Choosing moments to bound the energy of p-terphenyl in the Hubbard model

The molecule is C₁₈H₁₄, with the SMILES c1ccc(-c2ccc(-c3ccccc3)cc2)cc1. Its 18 carbons, numbered in that order, have one π orbital each, and the 20 bonds are 1–2–…–14, 15–16, 17–18, 1–18, 4–17, 5–16, 8–15 and 9–14. The Hamiltonian is H = −t Σ hᵢⱼ + U Σ nᵢ↑nᵢ↓, where hᵢⱼ = Σσ (c†ᵢσ cⱼσ + h.c.) hops along a bond. Here t = 1 and U = 4, so energies are in units of t.

E₀ is the lowest energy of this finite lattice model with 18 π electrons. Which of 10 families of constraints raise a lower bound on it most?

Bounds are rounded outwards (lower ones down, upper ones up), and in the table of candidates, shares between 1.5% and 2% are rounded down. Unless stated otherwise, gaps and percentages come from the printed numbers.

The Hückel levels are ±2.348, ±2.154, ±1.845, ±1.447, ±1 (four times) and ±0.593, so 18 free electrons close a shell below a gap of 1.186, at a total of −24.77. With the interaction, the best determinant found, which breaks spin symmetry with |n↑ − n↓| up to 0.77, gives E₀ ≤ −9.285, and a matrix-product state of bond dimension 200 gives E₀ ≤ −11.573. Their difference, 2.288, serves as the correlation energy.

A ground state makes the matrix ⟨A†B⟩ positive semidefinite for A, B in any list of operators, and has ⟨A†(Σnᵢ − 18)⟩ = 0, so the least ⟨H⟩ under these conditions is a lower bound. The first list has 1, cᵢσ, nᵢ, nᵢ↑nᵢ↓, cᵢ↑cᵢ↓, the spins Sᵢ and their adjoints. Averaging over spin rotations, particle–hole conjugation and the 16 permutations of the atoms that preserve H leaves 193 unknown moments, and the bound is −24.773, which up to rounding is no better than dropping the interaction. No state has the optimal moments found. They make atom 4 empty, single and double with probabilities p₀ = 0.000, p₁ = 1.000 and p₂ = 0.000, for which Cauchy–Schwarz limits √(⟨h₃₄⟩² + ⟨h₄₅⟩² + ⟨h₄,₁₇⟩²) to √(8p₁)(√p₀ + √p₂) = 0.00, yet they have √(1.234² + 0.749² + 1.234²) = 1.90.

At atom 4 the equations of motion are
  [c₄↑, H] = −c₃↑ − c₅↑ − c₁₇↑ + 4n₄↓c₄↑,
  [n₄↓c₄↑, H] = 4n₄↓c₄↑ − (n₄↓c₃↑ − S⁻₄c₃↓ + c†₃↓c₄↑c₄↓) − (n₄↓c₅↑ − S⁻₄c₅↓ + c†₅↓c₄↑c₄↓) − (n₄↓c₁₇↑ − S⁻₄c₁₇↓ + c†₁₇↓c₄↑c₄↓).
They suggest some of these 10 candidates, each taken together with adjoints, spin-rotated images and i ↔ j:
- Hubbard operators: nᵢ↓cᵢ↑ on the 18 atoms
- singlet pairs: cᵢ↑cⱼ↓ − cᵢ↓cⱼ↑ on the 20 bonds
- triplet pairs: cᵢ↑cⱼ↑ on the 20 bonds
- spin-dressed electrons: Sᶻᵢcⱼ↑ + S⁻ᵢcⱼ↓ on the 20 bonds
- pair-dressed holes: c†ⱼ↓cᵢ↑cᵢ↓ on the 20 bonds
- spin-3/2 operators: S⁺ᵢcⱼ↓ on the 20 bonds
- distant spin dressings: Sᶻᵢcₖ↑ + S⁻ᵢcₖ↓ on the 26 pairs i, k two bonds apart
- distant hops: c†ᵢσ cₖσ′ on the 26 pairs i, k two bonds apart
- two-site density matrices: ρ ⪰ 0 on the 20 bonds
- stationarity conditions: ⟨[H, A†B]⟩ = 0, true of any eigenstate, for A and B of the form cᵢ↑ or nᵢ↓cᵢ↑

Each round tries every candidate left. The table gives the share of the remaining gap that it closes, and the best is kept. A row ends when its family is kept. Nothing tried in round 4 reaches 2%, so we stop there. Figures for sets whose bounds aren't printed use unrounded values.

candidate | round 1 | round 2 | round 3 | round 4
Hubbard operators | 88%
singlet pairs | 49% | 0% | 0% | 0%
triplet pairs | 0% | 0% | 0% | 0%
spin-dressed electrons | 0% | 51%
pair-dressed holes | 49% | 7% | 1% | 1.9%
spin-3/2 operators | 0% | 0% | 17% | 0%
distant spin dressings | 0% | 19% | 37%
distant hops | 0% | 0% | 12% | 0.1%
two-site density matrices | 33% | 0% | 0% | 0%
stationarity conditions | 0% | 0% | 0.1% | <0.1%

round | added | moments | largest block | seconds for the kept set | E₀ ≥ | gap/correlation energy
1 | Hubbard operators | 249 | 12 | 0.1 | −13.207 | 71%
2 | spin-dressed electrons | 447 | 23 | 0.2 | −12.381 | 35%
3 | distant spin dressings | 871 | 36 | 0.7 | −12.084 | 22%

The spin-dressed electrons work together with the Hubbard operators: they raise the bound by under 0.001 in round 1, but by 0.826 in round 2. Once the Hubbard operators are in, the gain from pair-dressed holes falls from 6.469 to 0.114. Leaving one family out of the final set multiplies its gap by 26 (Hubbard operators), 2.6 (spin-dressed electrons) and 1.58 (distant spin dressings).

Here are some uncertified moments of the optima found, beside the symmetry-averaged trial state's. Spin correlations are left out where the energy needn't fix them yet.

moment | round 1 | round 2 | round 3 | trial state
⟨n₁↑n₁↓⟩ | 0.093 | 0.101 | 0.105 | 0.111
⟨n₂↑n₂↓⟩ | 0.095 | 0.103 | 0.107 | 0.112
⟨n₃↑n₃↓⟩ | 0.090 | 0.099 | 0.105 | 0.112
⟨n₄↑n₄↓⟩ | 0.109 | 0.119 | 0.125 | 0.129
⟨n₅↑n₅↓⟩ | 0.108 | 0.118 | 0.123 | 0.129
⟨n₆↑n₆↓⟩ | 0.091 | 0.100 | 0.106 | 0.113
⟨h₁₂⟩ | 1.059 | 1.045 | 1.042 | 1.050
⟨h₂₃⟩ | 1.085 | 1.075 | 1.085 | 1.067
⟨h₃₄⟩ | 0.973 | 0.977 | 0.990 | 1.010
⟨h₄₅⟩ | 0.789 | 0.729 | 0.706 | 0.608
⟨h₅₆⟩ | 0.965 | 0.968 | 0.976 | 1.005
⟨h₆₇⟩ | 1.103 | 1.095 | 1.111 | 1.079
⟨S₁·S₂⟩ | – | −0.372 | −0.321 | −0.322
⟨S₂·S₃⟩ | – | −0.388 | −0.340 | −0.331
⟨S₃·S₄⟩ | – | −0.336 | −0.277 | −0.289
⟨S₄·S₅⟩ | – | −0.226 | −0.140 | −0.097
⟨S₅·S₆⟩ | – | −0.335 | −0.276 | −0.286
⟨S₆·S₇⟩ | – | −0.402 | −0.356 | −0.336

With the multipliers checked in interval arithmetic, the families kept give −12.084 ≤ E₀ ≤ −11.573. For other values of U, here is the bracket with the first list and Hubbard operators, and the share of it that one more family closes.

U | 1 | 2 | 8 | 16
E₀ ≤ | −20.562 | −16.946 | −6.479 | −3.356
E₀ ≥ | −20.752 | −17.603 | −8.487 | −4.752
singlet pairs | 0% | 0% | 0% | 0%
triplet pairs | 0% | 0% | 0% | 0%
spin-dressed electrons | 53% | 55% | 51% | 54%
pair-dressed holes | 11% | 9% | 5% | 2%
spin-3/2 operators | 0% | 0% | 0% | 0%
distant spin dressings | 22% | 21% | 16% | 10%
distant hops | 0% | 0% | 0% | 0%
two-site density matrices | 0% | 0% | 0% | 0%
stationarity conditions | 0% | 0% | 0% | 0%